An acceptor in a spherical valence band under uniaxial strain

The Luttinger parameters are γ₁ = 1 and γ₂ = γ₃ = 0.1. With spin-3/2 matrices J, in effective atomic units, H = 0.625p² − 0.1(p·J)² − J_z² − 1/r. Enclose E, the lowest level with F_z = L_z + J_z = 3/2 and odd parity, in the 3D continuum.

Bounds are rounded outwards (lower ones down, upper ones up). Gaps and percentages come from the printed numbers.

The bands' inverse masses are 0.8 and 1.2. At p = 0 the states J_z = 3/2, 1/2, −1/2, −3/2 have energies −2.25, −0.25, −0.25 and −2.25, so the lowest edge is E₀ = −2.25. The kinetic energy is ½p·Gp for a 12×12 matrix G, whose symmetric choice has eigenvalues 0.6 (×4), 1.1 (×6) and 1.5 (×2). The momenta commute, so 0.2iε_abc J_c can be added to G_ab for free, which makes them 0.8 (×10) and 2 (×2).

The kinetic energy is at least 0.4p², and the sector's lowest Coulomb level has n = 2, so E ≥ −1/(2·0.8·2²) − 2.25 ≥ −2.4063. From above, the trial function r e^(−λr) with nℓ, m, spin = 2p, 0, 3/2 has ⟨H⟩ = 0.46λ² − 0.5λ − 2.25, and λ = 0.54 gives E ≤ −2.3858.

To prove E ≥ ε, show that H − ε has no negative eigenvalue. For a share t of the kinetic energy, write H − ε = [t(p² + λ²)/2 − 1/r] + W. The bracket is diagonal in the Sturmians, which are Coulomb functions with the common exponent λ and ⟨1/r⟩ = 1. Its entries are tλn − 1, with n = radial nodes + ℓ + 1, so only the first few are negative. W is a sum of squares ‖Xψ‖². Projecting each Xψ on a few Sturmians can only lower it, and leaves a finite matrix (Bazley–Fox).

Now every square is projected on n ≤ N + 1 and ℓ ≤ max ℓ + 1. The upper bound is Rayleigh–Ritz's on n ≤ N, with its own λ, and both are checked in interval arithmetic.
N | max ℓ | functions | λ | t | lower | upper | gap/binding | seconds, given λ
2 | 1 | 2 | 0.6 | 0.78 | −2.3920 | −2.3859 | 0.044 | 0.08
3 | 2 | 4 | 0.6 | 0.77 | −2.3889 | −2.3860 | 0.021 | 0.1
4 | 3 | 10 | 0.8 | 0.43 | −2.38788 | −2.38727 | 0.0044 | 0.1
6 | 5 | 26 | 1 | 0.27 | −2.387543 | −2.387488 | 4.0e-4 | 0.09
8 | 6 | 46 | 1 | 0.27 | −2.387513 | −2.3874983 | 1.1e-4 | 0.1
11 | 7 | 92 | 1.2 | 0.19 | −2.3875027 | −2.38750070 | 1.5e-5 | 0.1
15 | 8 | 148 | 1.5 | 0.12 | −2.38750111 | −2.387500844 | 1.9e-6 | 0.2
21 | 9 | 280 | 1.5 | 0.12 | −2.387500891 | −2.387500855 | 2.6e-7 | 0.5
The binding energy obeys 0.137500855 ≤ E₀ − E ≤ 0.137500891, and relative gaps use its lower end. The earlier lower bound falls short of the best upper one by 14% (heaviest mass).

At N = 11 and ε = −2.3875027, W = ½p·(G − 0.19)p + diag(0.0007027, 2.0007027, 2.0007027, 0.0007027).

Keeping only the lowest angular momenta, at N = 11 and the same λ, with t searched afresh:
max ℓ | its weight in ψ at N = 21 (uncertified) | lower | upper
1 | 0.9941 | −2.3931 | −2.3860
3 | 0.0058 | −2.387522 | −2.3874930
5 | 2.1e-5 | −2.3875028 | −2.38750067

The best Ritz function's moments (uncertified), with the first trial's in brackets, are ⟨1/r⟩ ≈ 0.276 (0.270), ⟨r⟩ ≈ 4.54 (4.63), ⟨p²⟩ ≈ 0.307 (0.292), ⟨J_z⟩ ≈ 1.50 (1.50) and ⟨J_z²⟩ ≈ 2.25 (2.25).

Varying the coefficient of J_z²:
coefficient of J_z² | E₀ | binding at least | at most
0 | 0 | 0.15119 | 0.15121
−0.5 | −1.125 | 0.13791 | 0.13792
−1 | −2.25 | 0.13750 | 0.13751
−2 | −4.5 | 0.13725 | 0.13726
−4 | −9 | 0.13711 | 0.13712

The sector's lowest level of H + gJ_z² is concave in g, and its slope is the mean ⟨J_z²⟩. So the chords between lower bounds at ±g and E ≤ −2.387500855 enclose that mean.
g | lower at g | lower at −g | mean ≥ | ≤
0.3 | −1.712688043 | −3.062391631 | 2.24937 | 2.24964
0.03 | −2.320015042 | −2.454987463 | 2.249527 | 2.249554
0.003 | −2.380752273 | −2.394249517 | 2.249527 | 2.249554